An SU(N) antiferromagnet on a graph of eight sites and eight bonds

Each site has one of N colours A, B, …, and Pᵢⱼ swaps two sites. Enclose the lowest eigenvalue E₀ of
  (a) H = 3P₁₂ + 3P₂₃ + P₃₄ + 4P₄₅ + 3P₄₆ + P₅₇ + P₆₇ + 4P₇₈, with N = 3
  (b) H = 3P₁₂ + 3P₂₃ + P₃₄ + 2P₄₅ + 2P₄₆ + 3P₅₇ + 3P₆₇ + 3P₇₈, with N = 3
  (c) H = P₁₂ + P₂₃ + P₃₄ + 3P₄₅ + P₄₆ + P₅₇ + P₆₇ + P₇₈, with N = 3
  (d) H = P₁₂ + P₂₃ + P₃₄ + P₄₅ + P₄₆ + P₅₇ + P₆₇ + P₇₈, with N = 3

(a) Each swap is ±1, so E₀ ≥ −20. A group of sites is classified by Young diagrams of at most N rows, written by their row lengths. The sum of the swaps of a new site with the group equals the content of the new box, its column minus its row (Jucys and Murphy). Too few colours forbid the lowest contents. The swaps of two new sites with a group add up to their two contents minus their own swap, which must be 1 if their boxes share a row and −1 if they share a column. Split H into the left sides of
  P₄₅ + P₄₆ + P₅₇ + P₆₇ ≥ −2: adding 4 and 7 to {5, 6} gives at least 1 − 2 − 1 from (1, 1), −1 + 0 − 1 from (2)
  P₃₄ + P₄₅ + P₄₆ ≥ −2: site 4's box has content at least 1 − N = −2
  3P₁₂ + 3P₂₃ + 2P₄₅ + P₄₆ + 4P₇₈ ≥ −13
The shared terms add up: 2 + 1 + 1 = 4 for P₄₅; 1 + 1 + 1 = 3 for P₄₆. So E₀ ≥ −17.

For an upper bound, take the antisymmetric states of colours ABC on sites 1, 2 and 3; ABC on sites 4, 5 and 6; AB on sites 7 and 8. A swap is −1 within a group, and between groups its mean is the chance that the two colours agree. So ⟨H⟩ = 3·(−1) + 3·(−1) + 1/3 + 4·(−1) + 3·(−1) + 1/3 + 1/3 + 4·(−1) = −16.

Hence −17 ≤ E₀ ≤ −16, a gap of 4.4% of the trial energy's depth below the spectrum's mean (at 20/3). Numerically (uncertified) E₀ ≈ −16.1331, so the lower bound has 87% of the slack.

(b) Each swap is ±1, so E₀ ≥ −20. Split H into the left sides of
  P₄₅ + P₄₆ + P₅₇ + P₆₇ ≥ −2: adding 4 and 7 to {5, 6} gives at least 1 − 2 − 1 from (1, 1), −1 + 0 − 1 from (2)
  P₃₄ + P₄₅ + P₄₆ ≥ −2: site 4's box has content at least −2
  2(P₅₇ + P₆₇ + P₇₈) ≥ −4: site 7's box has content at least −2
  3P₁₂ + 3P₂₃ + P₇₈ ≥ −7
Here 1 + 2 = 3 for P₇₈, P₅₇, P₆₇; 1 + 1 = 2 for P₄₅, P₄₆. So E₀ ≥ −15.

For an upper bound, take the antisymmetric states of colours ABC on sites 1, 2 and 3; AB on sites 4 and 5; ABC on sites 6, 7 and 8. So ⟨H⟩ = 3·(−1) + 3·(−1) + 1/3 + 2·(−1) + 2·(1/3) + 3·(1/3) + 3·(−1) + 3·(−1) = −12.

Hence −15 ≤ E₀ ≤ −12, a gap of 16% of the trial energy's depth below the spectrum's mean (at 20/3). Numerically E₀ ≈ −13.8301, so the upper bound has 61% of the slack.

(c) Each swap is ±1, so E₀ ≥ −10. Split H into the left sides of
  P₃₄ + P₄₅ + P₄₆ ≥ −2: site 4's box has content at least −2
  P₅₇ + P₆₇ + P₇₈ ≥ −2: site 7's box has content at least −2
  P₁₂ + P₂₃ + 2P₄₅ ≥ −4
Here 2 + 1 = 3 for P₄₅. So E₀ ≥ −8.

For an upper bound, take the antisymmetric states of colours AB on sites 1 and 2; ABC on sites 3, 4 and 5; ABC on sites 6, 7 and 8. So ⟨H⟩ = −1 + 1/3 − 1 + 3·(−1) + 1/3 + 1/3 − 1 − 1 = −6.

Hence −8 ≤ E₀ ≤ −6, a gap of 21% of the trial energy's depth below the spectrum's mean (at 10/3). Numerically E₀ ≈ −6.7729, so the lower bound has 61% of the slack.

(d) Each swap is ±1, so E₀ ≥ −8. Split H into the left sides of
  P₃₄ + P₄₅ + P₄₆ ≥ −2: site 4's box has content at least −2
  P₅₇ + P₆₇ + P₇₈ ≥ −2: site 7's box has content at least −2
  P₁₂ + P₂₃ ≥ −2
So E₀ ≥ −6.

For an upper bound, take the antisymmetric states of colours ABC on sites 1, 2 and 3; ABC on sites 4, 5 and 6; AB on sites 7 and 8. So ⟨H⟩ = −1 − 1 + 1/3 − 1 − 1 + 1/3 + 1/3 − 1 = −4.

Hence −6 ≤ E₀ ≤ −4, a gap of 30% of the trial energy's depth below the spectrum's mean (at 8/3). Numerically E₀ ≈ −5.1729, so the upper bound has 59% of the slack.